Three qubits on a triangle with Heisenberg exchange, and one mode with transverse coupling

With Pauli matrices X, Y, Z and an untruncated oscillator a, in units of a's quantum,
H = 0.25(Z₁ + Z₂) + 0.5Z₃ + X₁X₂ + Y₁Y₂ + Z₁Z₂ + X₁X₃ + Y₁Y₃ + Z₁Z₃ + X₂X₃ + Y₂Y₃ + Z₂Z₃ + a†a + 0.8(X₁ + X₂ + X₃)(a + a†).
Bound the ground energy E from below, by sums of squares and by constraints on the ground state's moments.

Bounds are rounded outwards (lower ones down, upper ones up). Gaps and percentages come from the printed numbers, unless stated otherwise.

H is real and commutes with Z₁Z₂Z₃(−1)^(a†a) and the relabelling (2 → 1, 1 → 2). A Ritz state with up to 10 quanta gives E ≤ −3.87854, which is S ≈ 0.379 below the uncoupled level at −3.500. Dropping the square A†A with A = 0.8(X₁ + X₂ + X₃) + a leaves −1.92 + 0.25(Z₁ + Z₂) + 0.5Z₃ − 0.28(X₁X₂ + X₁X₃ + X₂X₃) + Y₁Y₂ + Z₁Z₂ + Y₁Y₃ + Z₁Z₃ + Y₂Y₃ + Z₂Z₃, so E ≥ −4.1400, a gap of 0.69 S.

Any other squares A†A may be dropped too, if what remains acts on the qubits alone. Letting A combine a, a† and qubit operators of the same symmetry gives −3.9314, closing 80% of that gap. Further terms in A, the best pair first, with the runners-up in brackets:
Z₃a and Z₃a†: −3.8886, 96% closed (in their place, the pair with Z₁Z₂Z₃a would reach about −3.8886 and that with X₁X₂Z₃a −3.8886).

Pruned and rounded, such a certificate is H = R + Σ Qᵢⱼvᵢ†vⱼ, with Q positive semidefinite and given by its lower triangle:
v = (X₁ + X₂, X₃, iY₃, X₁Z₃ + X₂Z₃, iY₁Y₂Y₃, a, a†, Z₃a, Z₃a†),
Q = [0.409; 0.434, 0.491; −0.086, −0.151, 0.246; −0.002, −0.071, 0.237, 0.253; 0.103, 0.13, −0.014, −0.004, 0.07; 0.401, 0.402, −0.096, 0, 0.046, 0.469; 0.07, 0.088, −0.01, −0.003, 0.046, 0.031, 0.034; 0.071, 0, 0.301, 0.327, 0.045, 0.031, 0.031, 0.465; −0.068, −0.086, 0.009, 0.002, −0.045, −0.031, −0.031, −0.031, 0.032].
Expanding reproduces H's terms with oscillators, here up to adjoints and relabelling:
X₁a: 0.401 + 0.07 + 0.327 + 0.002 = 0.8
X₃a: 0.402 + 0.088 + 0.301 + 0.009 = 0.8
a†a: 0.469 + 0.034 + 0.465 + 0.032 = 1
iY₃a: −0.086 + 0.096 − 0.01 = 0
X₁Z₃a: 0.071 − 0.068 − 0.003 = 0
Y₁Y₂X₃a: 0.045 − 0.045 = 0
iY₁Y₂Y₃a: −0.046 + 0.046 = 0
a²: 0.031 − 0.031 = 0
Z₃a²: −0.031 + 0.031 = 0
Z₃a†a: 2·0.031 − 2·0.031 = 0
What remains is R = −2.197 + 0.25(Z₁ + Z₂) + 0.268Z₃ − 0.324X₁X₂ + 1.028Y₁Y₂ + Z₁Z₂ + Y₁Y₃ + Z₁Z₃ + Y₂Y₃ + Z₂Z₃ − 0.342(X₁X₃ + X₂X₃) + 0.008X₁X₂Z₃ + 0.26Y₁Y₂Z₃ + 0.206(Y₁Z₂Y₃ + Z₁Y₂Y₃), whose lowest eigenvalue gives E ≥ −3.905. This short version closes 90% of the first gap.

Allowing every A that is linear in the oscillator is the same as minimizing ⟨H⟩ over moments of degree 2 with all ⟨A†A⟩ ≥ 0, and gives −3.8886. An eigenstate also has ⟨[H, O]⟩ = 0, which that optimum violates. Of the most violated cases, these four gain most, with shares from unrounded bounds:
[H, X₃a] = −0.8 − 0.8(X₁X₃ + X₂X₃) − X₃a + iY₃a − 2i(Y₁Z₃a − Z₁Y₃a + Y₂Z₃a − Z₂Y₃a) has the mean 0.041. Imposed alone, it closes 13% of what is left.
[H, X₁X₂X₃a] = −0.8(X₁X₂ + X₁X₃ + X₂X₃) − X₁X₂X₃a + iX₁X₂Y₃a + 0.5i(X₁Y₂X₃a + Y₁X₂X₃a) has the mean −0.041. Imposed alone, it closes 13% of what is left.
[H, Z₁Z₂X₃a] = −0.8Z₁Z₂ − 0.8i(Y₁Z₂X₃ + Z₁Y₂X₃) − 2i(Y₁Z₂a + Z₁Y₂a − Z₁Y₃a − Z₂Y₃a) − Z₁Z₂X₃a + iZ₁Z₂Y₃a − 1.6i(Y₁Z₂X₃a² + Y₁Z₂X₃a†a + Z₁Y₂X₃a² + Z₁Y₂X₃a†a) has the mean −0.041. Imposed alone, it closes 13% of what is left.
[H, Y₁Y₂X₃a] = −0.8Y₁Y₂ + 0.8i(Y₁Z₂X₃ + Z₁Y₂X₃) + 2i(Y₁Z₂a + Z₁Y₂a − Y₁Z₃a − Y₂Z₃a) − 0.5i(X₁Y₂X₃a + Y₁X₂X₃a) − Y₁Y₂X₃a + iY₁Y₂Y₃a + 1.6i(Y₁Z₂X₃a² + Y₁Z₂X₃a†a + Z₁Y₂X₃a² + Z₁Y₂X₃a†a) has the mean −0.041. Imposed alone, it closes 13% of what is left.
A ground state has ⟨O†[H, O]⟩ ≥ 0 as well, since O cannot lower its energy. One case limits the fourth moment:
O = a²: ⟨1.6(X₁a†²a + X₂a†²a + X₃a†²a) + 2a†²a²⟩ ≤ 0.

In the table O runs over the products whose commutator fits the degree, and ⟨Oᵢ†[H, Oⱼ]⟩ is a positive matrix. A row keeps the bound from a subset of its constraints if that came out higher.
constraints | moments | lower bound | gap/S | time
degree 2: squares | 67 | −3.8886 | 0.027 | 10 ms
and [H, O] | 67 | −3.8847 | 0.016 | 20 ms
and O†[H, O] | 67 | −3.8847 | 0.016 | 0.2 s
degree 4: squares alone | 161 | −3.8886 | 0.027 | 0.2 s
and O†[H, O] for O = a² | 161 | −3.87881 | 7.1e-4 | 0.1 s
and [H, O] | 161 | −3.87872 | 4.7e-4 | 0.2 s
and O†[H, O] | 161 | −3.87872* | 4.7e-4 | 2 s
*Proved, but the solver was too inaccurate to tell whether these constraints give more.
Squares of degree 4 alone gain nothing, as their quartic terms cannot cancel. The solver's residuals are bounded with the ground state's ‖aᵏψ‖ ≤ 2.4ᵏ, which follows from taking those powers for O. Maximizing ⟨H⟩ under the last row's constraints gives E ≤ −3.8774 with no trial state.

With ⟨H⟩ held below the Ritz bound, the sixth row encloses these moments of the equal mixture of ground states:
moment | first row's optimum (uncertified) | proved
⟨Z₁⟩ | within 1e-4 of 0 | [−0.0003, 0.0002]
⟨Z₃⟩ | −0.635 | [−0.6437, −0.6429]
⟨X₁X₂⟩ | −1.000 | [−1.000, −0.998]
⟨Y₁Y₂⟩ | −1.000 | [−1.000, −0.998]
⟨Z₁Z₂⟩ | −1.000 | [−1.000, −0.998]
⟨X₁X₃⟩ | within 1e-4 of 0 | [−0.0007, 0.0002]
⟨Y₁Y₃⟩ | within 1e-4 of 0 | [−0.0007, 0.0001]
⟨Z₁Z₃⟩ | within 1e-4 of 0 | [−0.0007, 0.0001]
⟨X₁a⟩ | within 1e-4 of 0 | [−0.0005, 0.0001]